A moment bootstrap for the Kondo lattice model on the dimerized chain at n = 1

Spin-½ electrons move on an infinite one-dimensional lattice with sites A and B in each cell. Each site i also has a localized spin ½, labelled i′. Each cell's bonds, with the far end's cell offset in brackets, are of two types:
  α (strong): A–B, with t = 1
  β (weak): B–A(1), with t = 0.3
Each site has two bonds.

  H = −Σ_bonds t T_ij + Σ_sites J_K S_i·S_i′,

with T_ij = Σ_σ (c†_iσ c_jσ + h.c.), q_i = n_i − 1 and S_i the spin at i. Here J_K = 3. There is n = 1 electron per site, and e is the ground-state energy per site. Which families of operators raise the lower bound on e most?

Bounds on e are rounded outwards (lower ones down, upper ones up). Gaps and percentages come from the rounded bounds.

For any operators O_a, the matrix ⟨O_a† O_b⟩ is positive semidefinite. The expectation values (moments) of a ground state averaged over the symmetries of H, particle–hole included, obey this. So the least energy of all symmetric moments that do, and that have the given density, is a lower bound, which a sum of squares certifies. Sites are named by position, so B1 is site B of cell 1. The equation of motion
  [c↑(A1), H] = −0.3 c↑(B0) − c↑(B1) + 1.5(S(A1′)·σ c(A1))↑
suggests which O to try, with σ the Pauli matrices.

Positive density matrices on single bonds, kept throughout, give e ≥ −2.455130. At that optimum the amplitudes g = ⟨c†_i↑ c_j↑⟩ around the unprimed orbital of a site have Σg² = 2 × 0.169² ≈ 0.057, within Pauli's limit ⟨n↑⟩(1 − ⟨n↑⟩) = 0.500 × 0.500 ≈ 0.250. Operators are taken from windows: those of radius 0 to 4, counted in bonds, around the site A0 hold 1, 3, 5, 7 and 9 sites. Taking as O every c_i and c†_i in the largest window gains nothing at this precision. That optimum has Σg² = 2 × 0.169² ≈ 0.057. The orbital is empty, spin up, spin down or doubly occupied with probabilities 0.045, 0.455, 0.455 and 0.045, for which Cauchy–Schwarz allows 0.455(√0.045 + √0.045)² ≈ 0.082. Adding b_iσ = (2n_i,−σ − 1)c_iσ and S_i′ c_i gives −2.391241. With windows of radius 0, 1, 2, 3 and 4 this bound is −2.455130, −2.397981, −2.391453, −2.391249 and −2.391241.

Upper bounds come from trial states. Uncorrelated sites, filled at random so as to minimize just the on-site terms, have energy −2.25. A Fermi sea among frozen local spins (hardly any net spin) gives e ≤ −1.274556. A matrix-product state of bond dimension 16 gives e ≤ −2.377297. A gap is the distance from a lower bound to −2.377297, relative to the energy −2.25 + 2.377297 = 0.127297 gained over the uncorrelated sites.

Each round now tries every remaining family and keeps the best. One-site operators fill the window of radius 4, and the others that of radius 3, which has 6 bonds. Here a pair i, j is a bond; a triple i, j, k is any three connected sites; l is two bonds from i. Adjoints and all spin components are included, and an index may be primed. A ground state also has ⟨[H, O]⟩ = 0, which is tried for number-conserving O of low degree whose equation needs no new moments. Each entry is the rise of the rounded lower bound, in percent of the distance 0.013944 from −2.391241 to the upper bound, and 0 stands for anything under 0.05.
family | new moments at first | round 1 | round 2 | round 3 | round 4 | round 5
{n_i, n_i², S_i S_i′, S_i, c†_i c_j} | 161 | 39.4 | 0.7 | 0.1 | 0.2 | 0
{c_i c_i, c_i c_j} | 24 | 37.9 | 0 | 0 | 0.1 | 0.1
q_i c_j | 50 | 42.2 | 0.8 | 0.3 | 0.3 | kept
S_i c_j | 190 | 94.9 | kept | kept | kept | kept
c†_i c_j c_j | 49 | 39.1 | 0.6 | 0.3 | 0.2 | 0.2
q_i q_j | 8 | 0 | 0 | 0 | 0 | 0
S_i b_j | 190 | 83.5 | 2.2 | kept | kept | kept
q_i b_j | 50 | 41.2 | 0.2 | 0 | 0.1 | 0.2
c†_i c_j c_k | 189 | 0 | 2.1 | 1.5 | kept | kept
c_i c_l | 14 | 0 | 0 | 0 | 0 | 0
q_i c_l | 49 | 0.6 | 0 | 0 | 0.1 | 0
⟨[H, O]⟩ = 0 | 0 | 5.9 | 0 | 0 | 0.2 | 0.1
Once S_i c_j is in, the gain from c†_i c_j c_k grows from 0% to 2.1%. Most of what S_i b_j offered in round 1 is also supplied by S_i c_j. Most of what q_i c_j offered in round 1 is also supplied by S_i c_j.

In the ladder each row adds to those above it. The last columns are some uncertified means at one optimum. Sums and limits use their unrounded values.
added | moments | largest matrix | seconds for this solve alone | lower bound | gap | S_i·S_i′ | T_ij on α | T_ij on β | Σg² | its Cauchy–Schwarz limit
bonds only | 48 | 10 | <0.1 | −2.455130 | 61% | −0.672 | 0.677 | 0.677 | 0.057 | 0.082
c_i | 54 | 10 | <0.1 | −2.455130 | 61% | −0.672 | 0.677 | 0.677 | 0.057 | 0.082
{b_i, S_i′ c_i} | 94 | 27 | <0.1 | −2.391241 | 11% | −0.700 | 0.501 | 0.269 | 0.020 | 0.050
S_i c_j | 284 | 51 | 0.2 | −2.378014 | 0.56% | −0.703 | 0.495 | 0.141 | 0.017 | 0.053
S_i b_j | 600 | 75 | 0.6 | −2.377709 | 0.32% | −0.703 | 0.494 | 0.137 | 0.016 | 0.053
c†_i c_j c_k | 1054 | 105 | 2 | −2.377498 | 0.16% | −0.704 | 0.493 | 0.134 | 0.016 | 0.053
q_i c_j | 1204 | 117 | 2 | −2.377451 | 0.12% | −0.704 | 0.493 | 0.133 | 0.016 | 0.053
c†_i c_j c_j | 1370 | 129 | 3 | −2.377417 | 0.094% | −0.704 | 0.493 | 0.133 | 0.016 | 0.053
all the others at once | 1922 | 151 | 6 | −2.377377 | 0.063% | −0.704 | 0.493 | 0.131 | 0.016 | 0.053

From the bound −2.377417 after round 5, leaving out S_i c_j costs 0.001099; {b_i, S_i′ c_i} costs 0.000679; c_i costs 0.000455; c†_i c_j c_k costs 0.000182; q_i c_j costs 0.000057; S_i b_j costs 0.000052; c†_i c_j c_j costs 0.000034.

Result: −2.377377 ≤ e ≤ −2.377297, a gap of 0.063%.